Casimir inequalities for a spin-½ Heisenberg strip with five sites, two triangles and one pendant spin per cell

Each cell n ∈ ℤ has spins aₙ, bₙ, cₙ, dₙ and fₙ of length ½ (ħ = 1), and

H = Σₙ [aₙ·bₙ + aₙ·cₙ + bₙ·dₙ + bₙ·fₙ + dₙ·bₙ₊₁ + fₙ·bₙ₊₁ + dₙ·fₙ].

Bound the ground-state energy per cell, e, in exact rationals by adding angular momenta.

Bounds and percentage ranges are rounded outwards (lower ends down, upper ends up), but a fraction's decimal after ≈ is rounded to the nearest. The gap and percentages come from the printed bounds.

Averaged over n, let x = ⟨aₙ·bₙ⟩, y = ⟨aₙ·cₙ⟩, z = ⟨bₙ·dₙ + bₙ·fₙ + dₙ·bₙ₊₁ + fₙ·bₙ₊₁⟩/4 and u = ⟨dₙ·fₙ⟩, so that e = x + y + 4z + u. A block here is two groups of spins, with one coupling inside each and one between them. The pairs in a group of total length A add up to [A(A + 1) − Σs(s + 1)]/2, and groups of lengths A ≥ B have a scalar product in [−B(A + 1), AB]. A block's lowest level, averaged over its images under the lattice's symmetries, is a linear inequality on the means, and a linear program combines these.

Single bonds give x ≥ −3/4, y ≥ −3/4, z ≥ −3/4 and u ≥ −3/4, so e ≥ −3/4 − 3/4 − 3 − 3/4 = −21/4 = −5.25.

Blocks of three spins:
- a₁·(b₁ + c₁) ≥ −½×(1 + 1), so x + y ≥ −1 (the last optimum had −3/2).
- b₁·(d₁ + f₁) ≥ −½×(1 + 1), so z ≥ −1/2 (was −3/4).
- (b₁ + d₁ + f₁)² ≥ 3/4 (spin ½ or more) puts its three pairs' sum at or above (3/4 − 3×3/4)/2, so 2z + u ≥ −3/4 (was −9/4).
Then e = (x + y) + 2z + (2z + u) ≥ −1 − 1 − 3/4 = −11/4 = −2.75. An optimal point is x = −1/4, y = −3/4, z = −1/2, u = 1/4.

Blocks of four spins:
- b₂·(d₁ + f₁ + d₂) ≥ −½×(3/2 + 1), so z ≥ −5/12 (was −1/2).
Then e = (x + y) + 2z + (2z + u) ≥ −1 − 5/6 − 3/4 = −31/12 ≈ −2.5833. An optimal point is x = −1/4, y = −3/4, z = −5/12, u = 1/12.

Blocks of five spins:
- b₂·(d₁ + f₁ + d₂ + f₂) ≥ −½×(2 + 1), so z ≥ −3/8 (was −5/12).
Then e = (x + y) + 2z + (2z + u) ≥ −1 − 3/4 − 3/4 = −5/2 = −2.5. An optimal point is x = −3/8, y = −5/8, z = −3/8, u = 0. Such blocks of six gain nothing in x, y, z and u alone.

Bring in the uncoupled p = ⟨dₙ·fₙ₊₁ + fₙ·dₙ₊₁⟩/2 and q = ⟨dₙ·dₙ₊₁ + fₙ·fₙ₊₁⟩/2, which must cancel in the end:
- With d₁ + f₁ + d₂ + f₂ of length 0, 1 or 2, 4 b₂·(d₁ + f₁ + d₂ + f₂) + d₁·f₁ + d₁·d₂ + d₁·f₂ + f₁·d₂ + f₁·f₂ + d₂·f₂ is at least 0 − 3/2 = −3/2, −4 − 1/2 = −9/2 or −6 + 3/2 = −9/2, so 8z + u + p + q ≥ −9/4.
- With d₁ + f₁ of length 0 or 1, −2 d₂·(d₁ + f₁) + d₁·f₁ is at least 0 − 3/4 = −3/4 or −1 + 1/4 = −3/4, so u − 2p − 2q ≥ −3/4.
Then e = (x + y) + (2/5)(2z + u) + (2/5)(8z + u + p + q) + (1/5)(u − 2p − 2q) ≥ −1 − 3/10 − 9/10 − 3/20 = −47/20 = −2.35. An optimal point is x = −11/20, y = −9/20, z = −3/10, u = −3/20, p = 1/4, q = 1/20.

All two-group blocks of up to six among seven consecutive spins (ordered a₁, b₁, c₁, d₁, f₁, a₂, …), with 17 unknowns, give e ≥ −7/3 ≈ −2.3333 from 6 inequalities, a separate certificate that is not printed. The uncoupled p and q were picked with hindsight, by trying subsets of the means in this program's certificate.

From above, take products of blocks in which two groups at full length are coupled to their least total spin. The projection theorem gives the moments, and a bond between blocks has their product. Periods of 1 and 2 cells were searched.
- Single spins, repeated every cell: point a₁, d₁, f₁ up and b₁, c₁ down. Then x = −1/4, y = −1/4, z = −1/4 and u = 1/4, so e ≤ −5/4 = −1.25.
- Pairs, repeated every two cells: couple a₁ with c₁ to a singlet, so that ⟨a₁·c₁⟩ = −3/4; likewise b₁ with d₁; likewise f₁ with b₂; likewise a₂ with c₂; likewise d₂ with f₂. Then x = 0, y = −3/4, z = (−2×3/4 + 6×0)/8 = −3/16 and u = (0 − 3/4)/2 = −3/8, so e ≤ −15/8 = −1.875.
- Up to five spins, repeated every two cells: couple a₁ with c₁ to a singlet, so that ⟨a₁·c₁⟩ = −3/4; likewise a₂ with c₂; likewise d₂ with f₂; couple b₁ + b₂ (spin 1) with d₁ + f₁ (spin 1) to a singlet, so that, for example, ⟨b₁·d₁⟩ = −1/2. Then x = 0, y = −3/4, z = (−4×1/2 + 4×0)/8 = −1/4 and u = (1/4 − 3/4)/2 = −1/4, so e ≤ −2.

Numerically, locally translation-invariant density matrices on 11 spins certify e ≥ −2.10105 (0.5 s for the best cluster tried), and a matrix-product state of bond dimension 16 certifies e ≤ −2.10104 (0.4 s). The gap between the rational bounds −7/3 (from all two-group blocks) and −2 is 0.333, about 16% of |e| ≈ 2.10104. By the numerical bounds, the rational lower bound's own error is 69 to 70% of that gap.

The matrix-product state has x = −0.2174, y = −0.6966, z = −0.2343, u = −0.2500, p = 0.0000 and q = 0.0000 (uncertified). Its excess over −47/20 is the sum of each inequality's slack times its multiplier:

inequality | slack | multiplier | product
x + y ≥ −1 | 0.0860 | 1 | 0.0860
2z + u ≥ −3/4 | 0.0314 | 2/5 | 0.0126
8z + u + p + q ≥ −9/4 | 0.1256 | 2/5 | 0.0502
u − 2p − 2q ≥ −3/4 | 0.5000 | 1/5 | 0.1000

These products, from the rounded means, add up to 0.2488.

With coupling J on the u bonds, e = x + y + 4z + Ju. Leaving out the uncoupled pairs, the inequalities above give:

J | optimal x, y, z, u | e ≥
0 to 2 | −1/4, −3/4, −3/8, 0 | −5/2
2 to 4 | −1/4, −3/4, 0, −3/4 | −1 − (3/4)J